Sum-rule bounds on the π polarizability of 2-chlorophenol

2-Chlorophenol, C₆H₅ClO, is the planar ring C(OH)–C(Cl)–CH–CH–CH–CH, numbered 1 to 6 in that order, with O7 on C1 and Cl8 on C2. The ring atoms lie on a circle in the yz plane, with z pointing from its centre to C1 and numbers increasing from +z towards +y, and outside bonds are radial (120° angles within substituents, O–H turned towards the next ring atom). It has C1–C2 = 1.41, C2–C3 = 1.40, C3–C4 = 1.40, C4–C5 = 1.40, C5–C6 = 1.40, C6–C1 = 1.40, C1–O7 = 1.34, C2–Cl8 = 1.75, O–H = 0.97 and C–H = 1.09 Å. Ĥ is the Coulomb Hamiltonian of 10 π electrons (56 more are frozen) in 8 orbitals: π₁² π₂² π₃² π₄² π₅² of Hartree–Fock (RHF) in cc-pVDZ, and the 3 virtual π combinations closest to the STO-3G space. Its rounded integrals define a finite-basis problem, not the continuum one. Energies are in Eh, with totals counted from E(RHF) = −764.503 Eh. The Fock levels are π₁ −0.606 (53% on O7), π₂ −0.518 (42% on Cl8), π₃ −0.469 (39% on Cl8), π₄ −0.344 (29% on C6), π₅ −0.319 (29% on C4), π₆ 0.216 (30% on C5), π₇ 0.233 (34% on C1) and π₈ 0.447. Percentages are uncertified weights of orbitals on atoms and, below, of vectors in excitations i → a of the RHF determinant (only the largest are listed).

ψ is the lowest of 1176 ¹A′ states (in Cs). An excited state n, at ω above it, has strength s = |⟨n|Z|ψ⟩|², where Z sums the electrons' coordinates. Bound α_zz = 2Σs/ω, and likewise α_yy, in atomic units, from the sums m_k = Σsωᵏ, which are expectation values in ψ, and a sharp floor under ω. Bounds are rounded outwards. Widths are taken from the printed bounds; other table entries, intermediate steps and diagnostics use unrounded values.

Z takes ψ into 1175 excited ¹A′ states, as 44% π₅ → π₇ and 40% π₄ → π₆. The lowest (40% π₅ → π₆) has ω ≥ Δ = 0.236. Both ψ and Δ come from an untimed diagonalization, and are then verified. The sums are m₀ = 5.41026, m₁ = 2.26681, m₂ = 0.976896 and m₃ = 0.443993. Putting every ω at Δ gives Unsöld's α_zz ≤ 2m₀/Δ = 10.821/0.236 ≈ 45.9. The mean is a₁ = m₁/m₀ = 0.41898, so by convexity α_zz ≥ 10.821/0.41898 ≈ 25.8. With the variance b₁² = m₂/m₀ − a₁² ≈ 0.00502, the worst case is a 2×2 matrix with elements a₁, b₁ and a* that has one level at Δ. That needs a* = 0.236 + 0.00502/(0.41898 − 0.236) ≈ 0.2634, so α_zz ≤ 10.821/(0.41898 − 0.00502/0.2634) ≈ 27.1. From m₃ the true element is a₂ ≈ 0.8593, and 10.821/(0.41898 − 0.00502/0.8593) ≈ 26.19 is a lower bound again. In general the sums through m_2k fix k Lanczos steps, and α_zz = 2m₀/(a₁ − b₁²/(a₂ − b₂²/…)). As the derivatives of 1/ω alternate in sign, this is too low when cut off after a_k (Gauss), and too high when closed by the a* that puts a pole at Δ (Radau):
k | a_k | b_k | a* | α_zz ≥ | ≤ | width/middle
1 | 0.4190 | 0.07082 | 0.2634 | 25.8 | 27.1 | 4.9%
2 | 0.8593 | 0.2651 | 0.3540 | 26.19 | 26.31 | 0.46%
3 | 1.152 | 0.4969 | 0.5455 | 26.218 | 26.240 | 0.084%
4 | 1.227 | 0.4736 | 0.5650 | 26.2254 | 26.2299 | 0.017%

The 4 steps take 7 ms. At k = 2, Gauss puts the rounded strengths 5.280 at 0.408 and 0.130 at 0.870, and Radau 0.131 at 0.236, 5.208 at 0.416 and 0.072 at 0.980. The uncertified spectrum's main lines are 0.253 at 0.360 (45% π₅ → π₇), 4.54 at 0.407 (58% π₄ → π₆) and 0.151 at 0.417 (49% π₄ → π₇). Radau's pole at Δ gives 4.2% of its bound, but the real level only 0.044% of α_zz. The upper side has 67% of the unrounded slack. The oscillator strengths sum to 2m₁ = 4.53, against 10 active electrons.

Y takes ψ into 1175 excited ¹A′ states, as 47% π₅ → π₆ and 38% π₄ → π₇. The lowest (40% π₅ → π₆) has ω ≥ Δ = 0.236. Here m₀ = 4.862, so α_yy ≤ 9.725/0.236 ≈ 41.3, and then:
k | a_k | b_k | a* | α_yy ≥ | ≤ | width/middle
1 | 0.4267 | 0.07643 | 0.2666 | 22.7 | 24.1 | 6.0%
2 | 0.8154 | 0.2927 | 0.3921 | 23.18 | 23.33 | 0.65%
3 | 0.8649 | 0.4823 | 0.7281 | 23.236 | 23.277 | 0.18%

By each table's last row, the difference α_zz − α_yy lies in [2.9484, 2.9939], and its sign is settled at k = 1. At a frequency ν < 0.236, 2/ω becomes 1/(ω − ν) + 1/(ω + ν). At k = 4, the ν² coefficient of α_zz lies in [157.64, 158.26], and α_zz(ν) in:
ν | k = 1 | k = 2 | k = 4
0.071 | [26.5, 28.2] | [27.00, 27.17] | [27.0453, 27.0536]
0.14 | [29.0, 32.6] | [29.65, 30.11] | [29.735, 29.769]
0.21 | [34.4, 55.8] | [35.5, 39.1] | [35.74, 36.15]